Searching for the best lower bound from a fixed number of operators: 4 electrons in 3 orbitals of oxirane with its C2–H6 and C2–H7 bonds stretched to 1.95 Å

Oxirane (C₂H₄O, SMILES C1CO1, with its heavy atoms numbered from the left), with its C2–H6 and C2–H7 bonds stretched from 1.08 to 1.95 Å. We keep 4 electrons in 3 localized RHF/6-31G* orbitals, and freeze the other 20. Filled in the mean field: 1 = σ(H6–C2–H7), 2 = p(O). Empty: 3 = σ*(C2–H7).

Let a_p and b_p remove an up and a down electron from orbital p, and E_pq = a_p†a_q + b_p†b_q. Then H = Σ h_pq E_pq + ½ Σ (pq|rs) (E_pq E_rs − δ_qr E_ps) is defined by these rounded integrals, with h_pq = h_qp and (pq|rs) = (qp|rs) = (rs|pq). Any others are set to zero. That can drop small repulsion integrals, apart from their mean field, which we add to h. With that and the rounding, this H is only a model of the active space. Energies are in millihartree.
h11 = −1624, h22 = −1809, h33 = −1172, h13 = −143, h23 = 31
(11|11) = 486, (11|22) = 267, (11|33) = 419, (22|22) = 726, (22|33) = 283, (33|33) = 501
(12|12) = 2, (13|13) = 80, (23|23) = 21
(11|13) = 80, (11|23) = 25, (22|13) = 32, (22|23) = −74, (33|12) = −3, (33|13) = 38, (33|23) = 33
(12|13) = 6, (13|23) = 2

E₀ is the lowest energy of this finite-basis H for 4 electrons with total spin 0. ⟨H⟩ is linear in the moments γ_pq = ⟨E_pq⟩ and Γ(pq|rs) = ⟨E_pq E_rs⟩ − δ_qr γ_ps, the spin-free one- and two-electron reduced density matrices (RDMs). As H is real, we can take the state to be real, with γ_pq = γ_qp and Γ(pq|rs) = Γ(rs|pq) = Γ(qp|sr). Minimizing ⟨H⟩ over all values of the moments that meet a chosen set of necessary conditions is a semidefinite program, and gives a lower bound (the variational 2-RDM method, or bootstrap).

Our operators are the excitations E_pq, the triplet excitations M_pq = √6 b_p†a_q, the singlet pairs S_pq = b_q a_p + b_p a_q, the triplet pairs T_pq = √6 a_q a_p, the hole pairs S† and T†, and c_p = √2 a_p and c†. The square roots only clear fractions. Averaging a state over all directions of its spin leaves γ and Γ unchanged, so we always do so, for trial states too. Then γ and Γ determine the averages of our operators' products. Normal ordering gives
⟨M_pq†M_rs⟩ = 3δ_pr γ_qs − Γ(qp|rs) − 2Γ(qs|rp)
⟨S_pq†S_rs⟩ = Γ(pr|qs) + Γ(ps|qr)
For holes, add 2δ_pq w_rs + 2δ_rs w_pq − δ_ps w_rq − δ_rq w_ps to each Γ(pq|rs), where w = δ − γ.

The N-representability conditions that we impose are:
- Sum rules, two for the number of electrons and one for the total spin: R = Σ γ_pp − 4, R_pq = Σ_r Γ(pq|rr) − 3γ_pq and V_pq = Σ_r Γ(pr|rq) are zero.
- Box bounds: 0 ≤ γ_pp ≤ 2, 0 ≤ Γ(pp|qq) ≤ 4, and any other γ is within ±1 and Γ within ±2.
- ⟨A†A⟩ ≥ 0 for each single operator A above.
- The square O†O has ⟨O†O⟩ ≥ 0 for every real combination O of the operators in a chosen basis, so that their moment matrix ⟨A†B⟩ is positive semidefinite. It has a block for each type of operator, and the constant 1 counts as type E. Complete blocks give the P (S, T), Q (S†, T†) and G (E, M) conditions. With only two holes, Q alone would already be exact.

This H is small enough to diagonalize, so we do that first. To make a trial state, we take the main kets of the exact lowest state, and optimize and round their amplitudes. This trial state, which we don't normalize, gives an upper bound. In its kets, pq creates the singlet pair a_p†b_q† + a_q†b_p†, and pp creates a_p†b_p†.
ψ = 200|11 22⟩ − 17|22 33⟩ − 3|11 33⟩ − 2|13 22⟩
Its energy is U ≈ −4597.089, and its correlation energy, counted from its first ket, is 7.1. The orbitals hold 1.99, 2.00 and 0.01 electrons. By the gap we mean U minus the lower bound, and by a gain or loss a rise or fall of the lower bound. We also solve with complete blocks beforehand, and use that bound and E₀ to judge our progress and decide when to stop.

We start with an empty basis. The bound is then −5644.

We may add 6 operators, and want the smallest gap. We first choose them greedily. At each step we look for single operators or small groups that would rule out the current minimizer, and shortlist them, mainly by cheap estimates that use ψ. We try each candidate by solving again, and keep the one that raises the bound most per operator. Those that we show or work through are picked afterwards: the winner, and a sample that favours large gains and violations. Choices are made before rounding, and ties or very near ties are broken arbitrarily. Gains, losses and computed bounds follow from the rounded gaps, so a very small gain or loss shows as zero. Moments, matrix entries, weights and other diagnostics are each rounded from unrounded values, so they can disagree in the last digits, or show as zero when small. Numbers are computed in floating point unless they are called proved. Proved bounds are rounded outwards, and the windows between them come from the printed numbers, as do percentages. By the minimizer we mean the optimal moments, taken near their analytic centre if they aren't unique.

The dual solution is a certificate: it writes ⟨H⟩ as the bound plus nonnegative terms, such as weighted squares. A term's slack is its value in ψ, so the slacks add up to the gap and show where the bound, or ψ, falls short. In a tight certificate, an operator's square can therefore have a large weight only if the operator nearly annihilates ψ. A certificate's split into squares isn't unique, so squares that we quote in different places can come from different splits. In tables, O combines the new operators, and perhaps some already in the basis, so that its square has a negative average at the minimizer.

Step 1. The gap is 1047. We try 22 candidates, and show 9.
Terms with most slack, taking at most one from each block: 139(2 − Γ(22|23)) has 279; 75(2 + Γ(23|33)) has 149.
The off-diagonal moments that lower the minimizer's energy most, relative to ψ, are Γ(11|13) = −2 (−0.02 in ψ; coefficient 160 in ⟨H⟩, counting every term with this moment), Γ(22|23) = 2 (0.00 in ψ; coefficient −148 in ⟨H⟩), γ13 = 0.67 (−0.02 in ψ; coefficient −286 in ⟨H⟩) and Γ(13|13) = −2 (−0.17 in ψ; coefficient 80 in ⟨H⟩).
add | O | ⟨O†O⟩ | in ψ | gain
E23, E33 | E23 + E33 | −4.0 | 0.03 | 149
M11, M13 | M11 − M13 | −16 | <0.1 | 207
M13, M21 | M13 − M21 | −12 | <0.1 | 24
M22, M23 | M22 + M23 | −16 | <0.1 | 561
S11, S23, S33 | S23 + S33 + 0.7 S11 | −17 | 1.5 | 326
S23, S33 | S23 + S33 | −8.0 | 0.04 | 149
S11†, S33† | S11† + 0.6 S33† | −3.4 | 1.1 | 153
S12†, S13† | S12† + S13† | −2.7 | <0.01 | 139
S22†, S23† | S22† − S23† | −11 | <0.1 | 561
We keep M22 and M23. Since M23 puts an electron into the nearly full p(O), it nearly annihilates ψ, and its square averages to only 0.0013 there. The new certificate has M23 in the square of M23 + 0.66 M22, with weight 54.

Step 2. The gap is 486. We try 22 candidates, and show 14.
(a) The minimizer has Γ(23|33) = −2 (0.00 in ψ; coefficient 66 in ⟨H⟩), γ33 = 0, Γ(22|33) = 0, Γ(23|32) = 0 and Γ(33|33) = 0. For O = M23 − M33,
⟨O†O⟩ = [3γ33 − 2Γ(22|33) − Γ(23|32)] + [3γ33 − 3Γ(33|33)] + 6Γ(23|33) = 0.00 + 0.00 − 12.00 = −12.00, against less than 0.1 in ψ.
Adding M33 would constrain Γ(23|33), whose box-bound term has slack 2. It gains 6. The new minimizer satisfies this square mainly by moving Γ(23|33) from −2 to 0.
(b) The minimizer has Γ(13|22) = 2 (−0.04 in ψ; coefficient 64 in ⟨H⟩), γ11 = 2, γ13 = 0.67, Γ(11|22) = 4, Γ(12|21) = −2 and Γ(12|23) = 0. For O = M21 + M23,
⟨O†O⟩ = [3γ11 − 2Γ(11|22) − Γ(12|21)] + [3γ33 − 2Γ(22|33) − Γ(23|32)] + 2[3γ13 − Γ(12|23) − 2Γ(13|22)] = 0.00 + 0.00 − 3.98 = −3.98, against less than 0.01 in ψ.
Adding M21 would constrain Γ(13|22) and γ12, whose box-bound terms have slack 64 + 12 = 76. It gains 63.
(c) The minimizer has Γ(23|23) = −2 (−0.03 in ψ; coefficient 21 in ⟨H⟩) and γ22 = 2. For O = M23 − 0.6 M32,
⟨O†O⟩ = [3γ33 − 2Γ(22|33) − Γ(23|32)] + 0.36[3γ22 − 2Γ(22|33) − Γ(23|32)] + 3.6Γ(23|23) = 0.00 + 2.16 − 7.20 = −5.04, against 2.0 in ψ.
Adding M32 would constrain Γ(23|23), whose box-bound term has slack 41. It gains 42.
Gains from other candidates: E13, E31 and E33 → 186; M11 → 6; M11 and M31 → 156; M12 → 0; M12, M13 and M21 → 113; M12, M13 and M31 → 254; M13 → 65; M13 and M32 → 115; M31 → 60; S11† and S13† → 207; S11† and S33† → 154.
We keep S11† and S13†. Since S11† puts an electron into the nearly full σ(H6–C2–H7), it nearly annihilates ψ, and its square averages to only 0.029 there. The new certificate has S11† in the square of S11† + 0.42 S13†, with weight 53, and its cross terms with S11† supply 88 of the coefficient 160 of Γ(11|13) in ⟨H⟩.

Step 3. The gap is 278.9. We try 22 candidates, and show 9.
Terms with most slack: 80(2 + Γ(13|13)) has 147; 21(2 + Γ(23|23)) has 41.
(a) The minimizer has Γ(13|13) = −2 (−0.17 in ψ; coefficient 80 in ⟨H⟩), Γ(11|11) = 2 and Γ(33|33) = 0. For O = S33 + 0.6 S11,
⟨O†O⟩ = 2Γ(33|33) + 0.72Γ(11|11) + 2.4Γ(13|13) = 0.00 + 1.44 − 4.80 = −3.36, against 1.1 in ψ.
Adding S11 and S33 would constrain Γ(13|13), whose box-bound term has slack 147. They gain 150.6.
(b) The minimizer has γ11 = 2 and γ33 = 0. For O = S11† + 0.6 S33†,
⟨O†O⟩ = [4 − 4γ11 + 2Γ(11|11)] + 0.36[4 − 4γ33 + 2Γ(33|33)] + 2.4Γ(13|13) = 0.00 + 1.44 − 4.80 = −3.36, against 1.1 in ψ.
Adding S33† would constrain Γ(13|13) and Γ(13|33), whose box-bound terms have slack 147 + 7 = 154. It gains 163.3.
(c) The minimizer has Γ(12|23) = 2 (0.02 in ψ; coefficient 0 in ⟨H⟩), Γ(13|22) = 2 (−0.04 in ψ; coefficient 64 in ⟨H⟩), γ22 = 2, Γ(11|33) = 0, Γ(13|31) = 0 and Γ(22|22) = 2. For O = M13 + M22,
⟨O†O⟩ = [3γ33 − 2Γ(11|33) − Γ(13|31)] + [3γ22 − 3Γ(22|22)] − 2[2Γ(12|23) + Γ(13|22)] = 0.00 + 0.00 − 12.00 = −12.00, against less than 0.1 in ψ.
Adding M13 would constrain Γ(12|23), Γ(13|22) and Γ(12|33), whose box-bound terms have slack 12 + 4 + 4 = 20. It gains 24.0.
Gains from other candidates: E23 and E32 → 40.9; M11 → 6.0; M21 → 22.0; M32 → 41.7; S22† → 4.0; S22† and S33† → 209.0.
We keep S33†, which puts a singlet pair into σ*(C2–H7). To see why S11† and S33† go together, note that S11†|22 33⟩ = S33†|11 22⟩. These kets have amplitudes −17 and 200 in ψ, so they cancel in S11† + 0.085 S33†. Its square averages to 0 in ψ, against 0.029 for S11† alone. The new certificate has S33† in the square of S11† + 0.1 S13† + 0.08 S33†, with weight 238, and its cross terms with S33† supply all of the coefficient 80 of Γ(13|13) in ⟨H⟩.

Step 4. The gap is 115.6. We try 10 candidates, and show 7.
Terms with most slack: 21(2 + Γ(23|23)) has 41; 12(2 + Γ(12|13)) has 24.
(a) The minimizer has Γ(23|23) = −2 (−0.03 in ψ; coefficient 21 in ⟨H⟩). For A = M23 and B = M32,
⟨A†A⟩ = 3γ33 − 2Γ(22|33) − Γ(23|32) = 0
⟨A†B⟩ = −3Γ(23|23) = 6, ⟨B†B⟩ = 3γ22 − 2Γ(22|33) − Γ(23|32) = 5.96
So O = A − 0.6B has ⟨O†O⟩ = −5.1, against 2.0 in ψ.
Adding M32 would constrain Γ(23|23), whose box-bound term has slack 41. It gains 41.7.
(b) The minimizer has Γ(23|33) = −2 (0.00 in ψ; coefficient 66 in ⟨H⟩). For A = M23 and B = M33,
⟨A†A⟩ = 3γ33 − 2Γ(22|33) − Γ(23|32) = 0
⟨A†B⟩ = −3Γ(23|33) = 6, ⟨B†B⟩ = 3γ33 − 3Γ(33|33) = 0
So O = A − B has ⟨O†O⟩ = −12, against less than 0.1 in ψ.
Adding M33 would constrain Γ(23|33), whose box-bound term has slack 2. It gains 6.0.
(c) The minimizer has γ13 = −1 (−0.02 in ψ; coefficient −286 in ⟨H⟩) and Γ(12|23) = 2 (0.02 in ψ; coefficient 0 in ⟨H⟩). For A = M21 and B = M23,
⟨A†A⟩ = 3γ11 − 2Γ(11|22) − Γ(12|21) = 0
⟨A†B⟩ = 3γ13 − Γ(12|23) − 2Γ(13|22) = −3, ⟨B†B⟩ = 3γ33 − 2Γ(22|33) − Γ(23|32) = 0
So O = A + B has ⟨O†O⟩ = −6.0, against less than 0.01 in ψ.
Adding M21 would constrain γ12, Γ(12|23) and γ13, whose box-bound terms have slack 12 + 9 + 5 = 26. It gains 13.9.
Gains from other candidates: M11 → 6.0; M13 → 15.9; S22† → 45.7; S23† → 26.0.
We keep S22†, which puts a singlet pair into p(O). Note that S22†|11 33⟩ = S33†|11 22⟩. These kets have amplitudes −3 and 200 in ψ, so they cancel in S22† + 0.015 S33†. Its square averages to 0 in ψ, against 0.00089 for S22† alone. The new certificate has S22† in the square of S22† + 0.014 S33† + …, with weight 364, and its cross terms with S22† supply all of the coefficient 21 of Γ(23|23) in ⟨H⟩.

With 6 operators added, the bound is −4667.0 and the gap is 69.9.

Later choices can make earlier ones redundant, so we next try swaps. We take out each of the added operators in turn, try up to 20 likely others in its place, and list the best of them. For up to seven rounds we make the best swap, unless it gains very little. After the first round, a table may show only the best swap and a random sample of the others.

Swap 1. The gap is 69.9.
take out | gap without it | put in | gap then
M22 | 631 | S23† | 43.9
M23 | 631 | S23† | 43.9
S11† | 406 | M31 | 298.5
S13† | 286.6 | M13 | 222.0
S22† | 115.6 | M32 | 73.9
S33† | 274.9 | M32 | 233.2
Without M22, the minimizer has Γ(22|23) = 2 (0.00 in ψ; coefficient −148 in ⟨H⟩), γ23 = −0.67 (0.00 in ψ; coefficient 62 in ⟨H⟩), γ22 = 2.00, γ33 = 0.01, Γ(22|22) = 2.00, Γ(22|33) = 0.03 and Γ(23|32) = −0.01. For O = S22† − S23†,
⟨O†O⟩ = [4 − 4γ22 + 2Γ(22|22)] + [2 − γ22 − γ33 + Γ(22|33) + Γ(23|32)] − 2[2Γ(22|23) − 2γ23] = 0.00 + 0.01 − 10.68 = −10.67, against less than 0.1 in ψ.
We swap M22 for S23†.

Swap 2. The gap is 43.9.
take out | gap without it | put in | gap then
M23 | 43.9 | S12† | 0.006
S11† | 404 | S12† | 286.5
S13† | 260.6 | S12† | 187.9
S22† | 517 | M22 | 89.6
S33† | 250.9 | S12† | 206.9
Without M23, the minimizer has Γ(13|23) = −2 (0.00 in ψ; coefficient 4 in ⟨H⟩). For A = S12† and B = S33†,
⟨A†A⟩ = 2 − γ11 − γ22 + Γ(11|22) + Γ(12|21) = 0
⟨A†B⟩ = 2Γ(13|23) = −4, ⟨B†B⟩ = 4 − 4γ33 + 2Γ(33|33) = 3.97
So O = A + 0.6B has ⟨O†O⟩ = −3.4, against 1.4 in ψ.
We swap M23 for S12†.

Swap 3. The gap is 0.006.
take out | gap without it | put in | gap then
S11† | 286.5 | – | –
S12† | 43.9 | – | –
S13† | 187.9 | – | –
S22† | 323 | – | –
S23† | 482 | – | –
S33† | 206.9 | – | –
These swaps would gain very little, if anything, so we stop.

A greedy search favours the blocks that it has already opened. So for each block that lacks more than 3 operators at the start, we also try filling it first, and using the others only once it stops gaining. In both stages we undo any last steps that gain little per operator. These are the operators picked, with the gap after each:
Block E first: E23 and E33 → 898; E12 and E13 → 425; E31 → 273.8; E21 → 111.5.
Block M first: M22 and M23 → 486; M12, M13 and M31 → 231.7; M11 → 47.9.
Block S first: S22 and S23 → 743; S11 and S33 → 428; S13 → 269.9; S12 → 69.4.
Block S† first: S22† and S23† → 486; S11† and S33† → 260.6; S13† → 43.9; S12† → 0.006.
We also try a beam search, with a tighter shortlist. It extends each basis by only its most promising candidates, and keeps the best four such bases of each size, counting those with equal gaps as one. It picks these, with the gap after each: M11 and M13 → 840; M22 and M23 → 248.9; M31 → 85.7; M32 → 42.1.

We can also work downwards, by completing blocks and then repeatedly dropping the new operators that the certificate needs least, until few enough are left:
blocks completed | new operators | gap with them all | left after pruning | gap
E | 10 | 7.75 | 1, E13, E23, E31, E32, E33 | 659
M | 9 | 0.299 | M11, M13, M23, M31, M32, M33 | 42.1
all | 43 | 0.006 | S11†, S12†, S13†, S22†, S23†, S33† | 0.006

The best choice that we kept is S11†, S12†, S13†, S22†, S23† and S33†, with a gap of 0.006 against the greedy 69.9. It has 4 operators in common with the greedy choice.

Completing every block, which gives all of P, Q and G, would leave a gap of 0.006. Adding the T1 and T2 conditions as well, ⟨O†O + OO†⟩ ≥ 0 for every cubic O, would leave 0.006.

For a proof in whole numbers, we take the conditions that we chose, and leave out operators or split blocks wherever that loses little. We then search for whole numbers near their sum-of-squares certificate for 40⟨H⟩, by lattice reduction and simulated annealing, having found nothing good enough for 20⟨H⟩. Each Gram matrix Z below is given by its lower triangle. It is positive semidefinite, since in Gaussian elimination every pivot is positive, and so Σ Z_AB ⟨A†B⟩ ≥ 0.

S12†: 17824
S22†: 160 15047
S13†: −60 0 9700
S11†: 160 20 820 9519
S23†: −140 −2160 140 120 8928
S33†: 40 210 −20 800 −20 71
Pivots: 17824, 15046, 9700, 9448, 8614, 0.03

Sum rules: −3074 R − 1238 R11 − 520 R12 + 2840 R13 − 5906 R22 + 2120 R23 + 8298 R33 − 8080 V11 − 120 V12 + 280 V13 − 9668 V22 + 600 V23 + 1580 V33
Subtract the averages of all these from 40⟨H⟩. For example, these coefficients of 40⟨H⟩ split as follows:
γ13: −11440 = −2920 (S†) − 8520 (sum rules)
Γ(11|13): 6400 = 3280 (S†) + 3120 (sum rules)
Γ(12|21): 80 = 17824 (S†) − 17748 (sum rules) + 4 (remainder)
Γ(13|13): 3200 = 3200 (S†)
Γ(13|22): 2560 = −280 (S†) + 2840 (sum rules)
The remainder is −183748 − 64γ22 + 4Γ(12|21), which by the box bounds is at least −183884.
So E₀ ≥ −183884/40. The computed bound was −4597.095, so this shorter proof gives up 0.005.

With the trial state, we have proved −4597.100 ≤ E₀ ≤ −4597.089, a window of 0.011, or 0.15% of ψ's correlation energy. Our earlier diagonalization gave E₀ ≈ −4597.095, so the lower bound is off by 0.005 and the upper by 0.006.